Replacing the long-range repulsion in an acyclic C₁₂H₁₄ non-Kekulé diradical by a short-range lower bound

The molecule is C₁₂H₁₄, with the SMILES [CH2]C=CC([CH2])=CC(=C)C=CC=C. Its 12 carbons, numbered in that order, have one π orbital each, and the 11 bonds are 1–2–3–4–5, 6–7–8, 9–10–11–12, 4–6 and 7–9. The Hamiltonian is H = −t Σ hᵢⱼ + U Σ nᵢ↑nᵢ↓ + Σ Vᵢⱼ(nᵢ − 1)(nⱼ − 1), where hᵢⱼ = Σσ (c†ᵢσ cⱼσ + h.c.) hops along a bond. Here t = 2.4 eV and U = 11.26 eV. The geometry is idealized as flat, with bonds of 1.4 Å and 120° angles; 1–2–3–4, 2–3–4–6, 3–4–6–7, 4–6–7–9, 6–7–9–10, 7–9–10–11 and 9–10–11–12 are trans. The last sum has each pair of atoms once. At r Å apart, Vᵢⱼ is Ohno's form U/√(1 + (Ur/14.4)²) rounded to 0.01 eV, which at the shortest distances gives 7.59 eV at 1.40 Å, 5.25 eV at 2.425 Å and 4.68 eV at 2.80 Å.

E₀ is the lowest energy of this finite Pariser–Parr–Pople model with 12 π electrons. How much of the repulsion can a short-range model keep, while staying below it as an operator?

Bounds are rounded outwards (lower ones down, upper ones up), and the uniform repulsion W is rounded down. Errors come from the printed numbers.

Up to one-body terms the repulsion is ½Σᵢⱼ Vᵢⱼnᵢnⱼ, with Vᵢᵢ = U. Some of its rows are:
atom 1: 11.26, 7.59, 5.25, 3.67, 3.28, 2.87, 2.31, 2.20, 1.95, 1.67, 1.47, 1.31
atom 2: 7.59, 11.26, 7.59, 5.25, 4.68, 3.67, 2.87, 2.77, 2.31, 1.95, 1.67, 1.47
atom 3: 5.25, 7.59, 11.26, 7.59, 5.25, 5.25, 3.67, 3.28, 2.87, 2.31, 1.95, 1.67
atom 4: 3.67, 5.25, 7.59, 11.26, 7.59, 7.59, 5.25, 4.68, 3.67, 2.87, 2.31, 1.95
atom 5: 3.28, 4.68, 5.25, 7.59, 11.26, 5.25, 4.68, 5.25, 3.28, 2.77, 2.20, 1.92
atom 6: 2.87, 3.67, 5.25, 7.59, 5.25, 11.26, 7.59, 5.25, 5.25, 3.67, 2.87, 2.31

Put xᵢ = nᵢ − 1, so that Σxᵢ = 0; all eigenvalues below are on such neutral vectors. If V − W is positive semidefinite on them, dropping ½x·(V − W)x can only lower the energy. This is Onsager's argument, and it leaves the repulsion W and a one-body potential. The simpler model's ground state, tried in the full H, also gives an upper bound. A uniform on-site W can be as large as V's least eigenvalue, 1.955 eV, whose charge pattern is (−0.005, 0.14, −0.25, 0.52, −0.19, −0.44, 0.53, −0.19, −0.26, 0.16, −0.04, 0.03). With W = 1.95 eV, the dropped term's mean in H's numerical ground state is spread over V's eigenvectors as follows.

eigenvalue v | ⟨x²⟩ along it | ½(v − 1.95)⟨x²⟩
1.955 | 0.6438 | 0.002
2.143 | 0.6209 | 0.060
2.613 | 0.5812 | 0.193
3.009 | 0.5387 | 0.285
3.807 | 0.4946 | 0.459
4.822 | 0.2994 | 0.430
6.043 | 0.2397 | 0.491
7.018 | 0.2556 | 0.648
9.256 | 0.1384 | 0.506
15.221 | 0.0749 | 0.497
23.018 | 0.0270 | 0.284

A small semidefinite program then chooses, for each of three ranges, a W that is positive semidefinite on neutral vectors and makes that mean nearly least, and V − W ⪰ 0 is checked exactly after rounding. The longest-ranged W is not shown. The table has each entry where some W isn't 0.

atom or pair | V | W on-site | W up to one bond
1 | 11.26 | 5.61 | 6.92
2 | 11.26 | 0.75 | 3.73
3 | 11.26 | 3.44 | 3.72
4 | 11.26 | 0.60 | 4.31
5 | 11.26 | 4.09 | 5.09
6 | 11.26 | 3.63 | 3.18
7 | 11.26 | 0.52 | 4.19
8 | 11.26 | 3.49 | 4.77
9 | 11.26 | 2.75 | 3.69
10 | 11.26 | 2.20 | 3.13
11 | 11.26 | 1.34 | 4.43
12 | 11.26 | 5.19 | 6.59
1–2 | 7.59 | 0 | 1.95
2–3 | 7.59 | 0 | 0.53
3–4 | 7.59 | 0 | 1.33
4–5 | 7.59 | 0 | 1.66
4–6 | 7.59 | 0 | 1.01
6–7 | 7.59 | 0 | 1.01
7–8 | 7.59 | 0 | 1.49
7–9 | 7.59 | 0 | 1.23
9–10 | 7.59 | 0 | 0.55
10–11 | 7.59 | 0 | 0.72
11–12 | 7.59 | 0 | 2.12

Each interacting model's energy is certified by Barta's inequality in Lieb's cone of spin-reflection-positive states, in about 7.3 s. The best determinant found, with Sᶻ = 1, gives −21.914 eV, which is 1.406 eV above the last row's upper bound. Errors are measured from that bound, as shares of this correlation energy.

W | largest eigenvalue of V − W | dropped term's mean in H's state | Σ⟨nᵢ↑nᵢ↓⟩ in the simpler model | E₀ ≥ | E₀ ≤ | lower bound's error
none (Hartree) | 23.02 | 7.670 | degenerate | −32.986 | – | 687%
uniform on-site | 21.07 | 3.855 | 2.40 | −27.917 | −22.342 | 327%
on-site | 20.45 | 2.676 | 2.21 | −26.453 | −22.715 | 223%
up to one bond | 16.58 | 1.475 | 2.11 | −24.950 | −23.131 | 116%
up to two bonds | 11.23 | 0.714 | 2.03 | −24.077 | −23.273 | 54%
all of V | 0.00 | 0.000 | 1.96 | −23.321 | −23.320 | –

Cutting V off in the fluctuations x, while keeping the one-body potential, isn't safe. Taking U alone or U and the bonds' Vᵢⱼ as W leaves least eigenvalues of −9.31 and −11.67 eV in V − W, and gives energies of about −13.405 and −25.293 eV, the first of which is above E₀.